A Delsarte–Yudin test of 3 mutually unbiased bases in dimension 11 as a ground state of 1/r² on ℂP¹⁰

N = 33 pure states of a system with 11 levels act as classical particles. Unit vectors x and y have the distance r = √(1 − |⟨x,y⟩|²). The energy E sums 1/r² over all 528 pairs, and E₀ is its minimum. The candidate is 3 of the 12 mutually unbiased bases that are known to exist here.

Bounds are rounded outwards (lower ones down, upper ones up). Unlike other decimals, differences from a bound (also as percentages) use its printed value.

A vector is orthogonal to the 10 others of its basis, and has squared overlap 1/11 with the 22 in other bases.

With t = |⟨x,y⟩|², a pair has f(t) = 1/(1 − t). The zonal polynomials of ℂP¹⁰ are P₁ = (11t − 1)/10, P₂ = (78t² − 24t + 1)/55, P₃ = (455t³ − 273t² + 39t − 1)/220, … Decimals are calculated from unrounded values, and then rounded.
t | partners n | f | P₁ | P₂ | P₃
0 | 10 | 1 | −1/10 | 1/55 | −1/220
1/11 | 22 | 11/10 | 0 | −13/1331 | 42/14641
So E/N = ½ Σ n f = 171/10. The candidate's structure factors S_k = 1 + Σ n P_k are S₁ = 0, S₂ = 117/121, S₃ = 2709/2662, so it's a 1-design. Any configuration's S_k are sums of squares, and for h = Σ c_k P_k,
2E/N = 33c₀ − h(1) + Σ n (f − h) + Σ_(k≥1) c_k S_k.
A bound needs h ≤ f and c₁, c₂, … ≥ 0.

Interpolating f at its own 0, 1/11, 1/11 gives Newton coefficients 1, 11/10, 121/100, and h = 133/120 + (161/130) P₁ + (1331/1560) P₂. It proves E₀/N ≥ 16.6875, and misses the candidate by (c₂S₂)/2 ≈ 0.413.

With S₁ = 0 the 32 partners have the mean t = 1/16, so Jensen's inequality suggests a tangent there. At t = 1/16, f = 16/15 and f′ = 256/225, so the tangent is h = 544/495 + (512/495) P₁. The slack f − h = (256/225)(t − 1/16)²/(1 − t) is nonnegative on [0, 1). Hence E₀/N ≥ (33c₀ − h(1))/2 = (33 × 544/495 − 32/15)/2, and
17.0666 ≤ E₀/N ≤ 17.1000.

These bounds differ by 0.0334, which is 4.9% of the 0.678 saved over random positions. Of the slack, 66.7% comes from t = 0 and 33.3% from t = 1/11. The candidate is not a ground state: numerical descent reaches a verified E/N ≤ 17.0668, which is below the candidate's E/N by 0.0332, or 99% of the gap. So 17.0666 ≤ E₀/N ≤ 17.0668.